Sturmian bounds for Be₂He₂H₆¹⁷⁺ as a piece of the honeycomb lattice

Nuclei 1–10, of charges 1, 1, 4, 4, 1, 1, 1, 1, 2, 2, are fixed in the xy plane at (0,1), (0,3), (2,1), (2,3), (3,2), (5,0), (5,2), (5,4), (6,1) and (6,3), with x in units of 0.25 and y in units of 0.25√3. An electron in ℝ³, at distances r₁, …, r₁₀ from them, has H = −½Δ − 1/r₁ − 1/r₂ − 4/r₃ − 4/r₄ − 1/r₅ − 1/r₆ − 1/r₇ − 1/r₈ − 2/r₉ − 2/r₁₀ in atomic units. We enclose its ground energy E.

Bounds are rounded outwards (lower ones down, upper ones up), and the ratios Mv/v up for E's lower bound and down for its upper one. Gaps and percentages of −E come from the printed bounds.

The point group C₂v makes the sites within {1,2}, {3,4}, {6,8} and {9,10} equivalent. The table gives the distances Rᵢⱼ, the potential of the other charges Zⱼ, and ⟨H⟩ (rounded up) in each nucleus's own 1s orbital. Distances, overlaps and matrices are shown rounded, but used unrounded.
site | to 1,2 | to 3,4 | to 5 | to 6,8 | to 7 | to 9,10 | Σ Zⱼ/Rᵢⱼ | 1s energy
1 | 0.866 | 0.5, 1 | 0.866 | 1.32, 1.80 | 1.32 | 1.5, 1.73 | 18.9 | −12.5
3 | 0.5, 1 | 0.866 | 0.5 | 0.866, 1.5 | 0.866 | 1, 1.32 | 16.1 | −23.8
5 | 0.866 (×2) | 0.5 (×2) | – | 1 (×2) | 0.5 | 0.866 (×2) | 26.9 | −14.6
6 | 1.32, 1.80 | 0.866, 1.5 | 1 | 1.73 | 0.866 | 0.5, 1.32 | 16.8 | −12.1
7 | 1.32 (×2) | 0.866 (×2) | 0.5 | 0.866 (×2) | – | 0.5 (×2) | 23.1 | −13.9
9 | 1.5, 1.73 | 1, 1.32 | 0.866 | 0.5, 1.32 | 0.5 | 0.866 | 16.5 | −16.8
Site 3 gives E ≤ −23.8, and merging all 18 units of charge gives E ≥ −162.

In the inner product of −½Δ + k²/2, k/rᵢ = Σₙ Pᵢₙ/n, where Pᵢₙ projects on the n² Sturmians of shell n about site i (hydrogen orbitals, all with exponent k). So H ≥ −k²/2 exactly when K = Σ ZᵢPᵢₙ/n is at most k (Birman–Schwinger). Past shell N, replacing 1/n by 1/(N+1) raises K and gives a lower bound on E, while replacing it by 0 gives an upper bound. As Σₙ Pᵢₙ = 1, either leaves a finite matrix.

For N = 1, K ≤ 9 + ½Σ ZᵢPᵢ₁, and that sum's nonzero eigenvalues are those of Mᵢⱼ = S(Rᵢⱼ)Zⱼ, with the overlap S(R) = (1+kR)e^(−kR). For a positive v, the top one lies between the least and greatest (Mv)ᵢ/vᵢ (Collatz–Wielandt). At k = 11.2, S(0.5) = 0.024, S(0.866) = 0.00066 and the rest are under 0.0005. Here are M, with its columns summed over equivalent sites, and a v:
M | 1,2 | 3,4 | 5 | 6,8 | 7 | 9,10 | v | Mv/v
1 | 1.001 | 0.098 | 0.001 | <0.001 | <0.001 | <0.001 | 1 | 1.100
3 | 0.025 | 4.003 | 0.024 | 0.001 | 0.001 | <0.001 | 1 | 4.054
5 | 0.001 | 0.195 | 1 | <0.001 | 0.024 | 0.003 | 1 | 1.224
6 | <0.001 | 0.003 | <0.001 | 1.000 | 0.001 | 0.049 | 1 | 1.053
7 | <0.001 | 0.005 | 0.024 | 0.001 | 1 | 0.098 | 1 | 1.129
9 | <0.001 | 0.001 | 0.001 | 0.024 | 0.024 | 2.001 | 1 | 2.052
So K ≤ 9 + 4.054/2 ≤ 11.2, and E ≥ −62.72.
For the upper bound, K ≥ Σ ZᵢPᵢ₁. At k = 4.7, S(0.5) = 0.319, S(0.866) = 0.087, S(1) = 0.052, S(1.32) = 0.014, S(1.5) = 0.0070, S(1.73) = 0.0027 and S(1.80) = 0.0020. Here are M, with its columns summed over equivalent sites, and a v:
M | 1,2 | 3,4 | 5 | 6,8 | 7 | 9,10 | v | Mv/v
1 | 1.087 | 1.485 | 0.087 | 0.016 | 0.014 | 0.019 | 2 | 4.936
3 | 0.371 | 4.346 | 0.319 | 0.094 | 0.087 | 0.132 | 5 | 4.703
5 | 0.173 | 2.556 | 1 | 0.104 | 0.319 | 0.346 | 3 | 5.481
6 | 0.016 | 0.374 | 0.052 | 1.003 | 0.087 | 0.668 | 0 | –
7 | 0.029 | 0.692 | 0.319 | 0.173 | 1 | 1.278 | 1 | 5.478
9 | 0.010 | 0.265 | 0.087 | 0.334 | 0.319 | 2.173 | 0 | –
So K reaches 4.703 ≥ 4.7, and E ≤ −11.045.

More shells, with k tuned, give these bounds in interval arithmetic. Only functions invariant under C₂v are needed, as the ground state is positive.
N | functions | tail 18/(N+1) | lower | upper | gap/(−E) | time
1 | 6 | 9 | −60.6 | −11.3 | 193% | 60 ms
2 | 22 | 6 | −38.1 | −15.5 | 88% | 50 ms
3 | 54 | 9/2 | −30.1 | −19.7 | 41% | 40 ms
4 | 106 | 18/5 | −27.3 | −22.6 | 18% | 80 ms
6 | 292 | 18/7 | −26.1 | −25.0 | 4.3% | 0.2 s
8 | 620 | 2 | −25.86 | −25.42 | 1.7% | 0.6 s
12 | 1862 | 18/13 | −25.75 | −25.61 | 0.55% | 6.8 s
From N = 8 to 12 the gap falls like N^−2.8. The upper bound passes site 3's −23.8 by N = 6. An uncertified Ritz calculation in 484 Gaussians gives −25.69.

A cut only misprices the weight beyond it. Here, uncertified, are the N = 12 trial state's weights ⟨Pᵢₙ⟩ in percent, the Gaussians' ⟨1/rᵢ⟩ = −∂E/∂Zᵢ, and the same derivative of the N = 2 lower bound.
site | n=1 | 2 | 3 | 4 | 5 | 6 | 7 | n>7 | ⟨1/rᵢ⟩ | at N=2
1 | 2.4 | 14.1 | 30.1 | 26.8 | 14.4 | 5.7 | 2.1 | 4.4 | 1.40 | 2.88
3 | 31.7 | 22.6 | 19.3 | 14.7 | 6.3 | 1.8 | 1.1 | 2.5 | 2.54 | 5.60
5 | 25.8 | 40.8 | 22.8 | 6.3 | 1.6 | 0.7 | 0.5 | 1.5 | 2.53 | 3.03
6 | 0.2 | 2.0 | 9.4 | 22.6 | 27.1 | 16.8 | 8.1 | 13.8 | 0.937 | 2.80
7 | 3.2 | 13.3 | 29.2 | 30.9 | 12.3 | 3.5 | 2.6 | 5.0 | 1.41 | 2.80
9 | 0.4 | 2.6 | 10.4 | 23.9 | 29.2 | 16.5 | 5.6 | 11.4 | 0.979 | 2.80
So ⟨−½Δ⟩ ≈ −25.69 + 2×1.40 + 8×2.54 + 2.53 + 2×0.937 + 1.41 + 4×0.979 ≈ 7.2. Cutting only some sites from 8 shells to 2 drops the lower bound from −25.86 to −28.73 for {9,10} (11% of −E), −27.58 for {3,4} (6.7%), −27.20 for {6,8} (5.2%), −26.56 for {1,2} (2.7%), −26.22 for {7} (1.4%) and −25.95 for {5} (0.35%).

Changing the charge of {1,2}, at N = 8:
charge | E
0.25 | [−23.80, −23.41]
0.5 | [−24.47, −24.07]
0.75 | [−25.16, −24.74]
1 | [−25.86, −25.42]
1.25 | [−26.57, −26.12]
1.5 | [−27.29, −26.82]
E is concave in it, with slope −2⟨1/r₁⟩. So the chords from 1 to 0.25 and 1.5 prove 1.0 ≤ ⟨1/r₁⟩ ≤ 1.87.